Lowest level of a quantum-well structure with 100 meV barriers

In this cross-section the outer rectangles reach to infinity. The inner columns are 5, 6 and 6 nm wide, and the inner rows, from the top, 3, 3 and 5 nm high.

  1   [2]   3    4    5
 [6]  [7]   8   [9]  10
 11  [12] [13] [14] [15]
 16  [17] [18]  19   20
 21   22   23   24   25

Brackets mark the well material, with V = 0 and effective mass m = 0.35. Elsewhere V = 100 meV and m = 0.4. Bound the lowest level E of −∇·c∇ + V in the plane, where c = (38.1/m) meV·nm², and its binding energy below the continuum of the quantum wells. Then bound the probabilities of some well-occupied rectangles.

Bounds, including those on the binding energy and probabilities, are rounded outwards (lower ones down, upper ones up). Gaps, binding energies and the probabilities' ranges come from the printed bounds.

In meV and nm, c = 108.9 in the well and 95.25 outside. Motion along any one column or row costs at least that line's one-dimensional lowest level ε.

line | well widths | ε ≥
column 1, 6, 11, 16, 21 | 3 nm | 37.4
column 2, 7, 12, 17, 22 | unbounded | 0
column 3, 8, 13, 18, 23 | 8 nm | 10.2
column 4, 9, 14, 19, 24 | 6 nm | 15.6
column 5, 10, 15, 20, 25 | 3 nm | 37.4
row 1, 2, 3, 4, 5 | 5 nm | 20.2
row 6, 7, 8, 9, 10 | unbounded and 6 nm | 0
row 11, 12, 13, 14, 15 | unbounded | 0
row 16, 17, 18, 19, 20 | 11 nm | 6.1
row 21, 22, 23, 24, 25 | no well | 100

The outermost lines put the continuum's edge between 20.2098 and 20.2099. With ε as the potential along the other axis, and the smaller c throughout, the adiabatic bound is E ≥ 8.7 by columns and 6.2 by rows. Hard walls around an 11×8 nm rectangle give E ≤ 108.9×185π²/7744 ≤ 25.7, too high to show binding.

Hersch's method gives each shared border its own number p, and adds p∫ψ² over that border to the energy on one side and −p∫ψ² on the other, which changes nothing in total. Each rectangle then separates into intervals with these Robin coefficients at their ends (c∂ψ/∂n + pψ = 0), and E is at least the lowest rectangle's level. The table gives each interval's two coefficients and its ground state, with rounded constants and coordinates measured within the rectangle, and adds up the exact levels, each rounded down.

rectangle | x ends: ground state | y ends: ground state | level ≥
1 | (open, −68): exp(0.714x) | (−60, open): exp(−0.630y) | 100 − 48.6 − 37.8 = 13.6
2 | (68, 89): sin(0.416(5−x) + 0.47) | (−24, open): exp(−0.220y) | 18.8 − 5.3 = 13.5
3 | (−89, −79): cosh(0.935(6−x) − 1.4) | (−14, open): exp(−0.147y) | 100 − 83.3 − 2.1 = 14.6
4 | (79, 69): sin(0.374x + 0.42) | (−97, open): exp(−1.02y) | 100 + 13.3 − 98.8 = 14.5
5 | (−69, open): exp(−0.724x) | (−58, open): exp(−0.609y) | 100 − 50.0 − 35.4 = 14.6
6 | (open, −39): exp(0.358x) | (44, 60): cos(0.503y − 0.68) | −14.0 + 27.5 = 13.5
7 | (39, 48): cos(0.343x − 0.81) | (−13, 24): sin(0.0817(3−y) + 0.35) | 12.8 + 0.7 = 13.5
8 | (−48, −36): cosh(0.517(6−x) − 0.93) | (−75, 14): cosh(0.797(3−y) + 0.19) | 100 − 25.5 − 60.5 = 14.0
9 | (36, 84): sin(0.327(6−x) + 0.40) | (−24, 97): sin(0.127(3−y) + 0.14) | 11.6 + 1.7 = 13.3
10 | (−84, open): exp(−0.882x) | (−36, 58): sinh(0.355(3−y) + 0.67) | 100 − 74.1 − 12.1 = 13.8
11 | (open, −76): exp(0.798x) | (−3, −44): cosh(0.513y − 0.062) | 100 − 60.7 − 25.1 = 14.2
12 | (76, 9): sin(0.291x + 0.39) | (1, 13): cos(0.197y − 0.047) | 9.1 + 4.2 = 13.3
13 | (−9, 26): sin(0.0691(6−x) + 0.28) | (−3, 75): sin(0.343(3−y) + 0.46) | 0.5 + 12.8 = 13.3
14 | (−26, 42): sinh(0.232(6−x) + 0.69) | (45, 24): cos(0.420y − 0.78) | −5.9 + 19.2 = 13.3
15 | (−42, open): exp(−0.386x) | (90, 36): sin(0.523y + 0.56) | −16.3 + 29.8 = 13.5
16 | (open, −94): exp(0.987x) | (66, 3): sin(0.265y + 0.37) | 100 − 92.8 + 6.6 = 13.8
17 | (94, −1): sin(0.250x + 0.28) | (93, −1): sin(0.250y + 0.28) | 6.8 + 6.7 = 13.5
18 | (1, 78): sin(0.219(6−x) + 0.30) | (93, 3): sin(0.273y + 0.31) | 5.2 + 8.0 = 13.2
19 | (−78, 2): cosh(0.819(6−x) + 0.026) | (39, −45): cosh(0.473y + 1.3) | 100 − 63.9 − 21.4 = 14.7
20 | (−2, open): exp(−0.0210x) | (73, −90): cosh(0.945y + 1.1) | 100 − 0.1 − 85.1 = 14.8
21 | (open, −62): exp(0.651x) | (open, −66): exp(0.693y) | 100 − 40.4 − 45.8 = 13.8
22 | (62, −4): sin(0.212x + 0.31) | (open, −93): exp(0.976y) | 100 + 4.2 − 90.9 = 13.3
23 | (4, 82): sin(0.244(6−x) + 0.28) | (open, −93): exp(0.976y) | 100 + 5.6 − 90.9 = 14.7
24 | (−82, 54): cosh(0.861(6−x) + 0.79) | (open, −39): exp(0.409y) | 100 − 70.6 − 16.0 = 13.4
25 | (−54, open): exp(−0.567x) | (open, −73): exp(0.766y) | 100 − 30.7 − 56.0 = 13.3

Hence E ≥ 13.2, set by rectangle 18. Subdividing tightens this. Each row below uses the optimal p on its grid for the lower bound, and Rayleigh–Ritz with piecewise biquadratic functions for the upper one. Those end in exponential tails.

parts per inner side | per open side | numbers p | lower | upper | gap/binding | time
1 | 1 | 40 | 13.46 | 14.44 | 16% | 9 ms
2 | 2 | 180 | 13.74 | 14.00 | 4.1% | 30 ms
4 | 4 | 760 | 13.878 | 13.943 | 1.0% | 0.1 s
8 | 8 | 3120 | 13.919 | 13.936 | 0.27% | 0.6 s
16 | 17 | 13284 | 13.9309 | 13.9349 | 0.064% | 5.0 s

It binds by 6.2749 to 6.2790 meV (the table divides by the first), where the adiabatic bound allows 11.6 and the certificate 7.1.

Add a potential ±v where the ground state has probability P. As a trial state it gives E(±v) ≤ E ± vP, so with E ≤ 13.9349, Hersch's lower bounds on E(+v) and E(−v) confine P.

place | v | E(+v) ≥ | E(−v) ≥ | proved range of P | best trial state
18 | 1 | 14.1765 | 13.6469 | 24.1% to 28.8% | 26.5%
17 | 1 | 14.1316 | 13.6972 | 19.6% to 23.8% | 21.8%
12 | 1 | 14.0991 | 13.7333 | 16.4% to 20.2% | 18.3%
13 | 1 | 14.0749 | 13.7581 | 14.0% to 17.7% | 15.8%
the barrier | 5 | 14.0860 | 13.7429 | 3.0% to 3.9% | 3.4%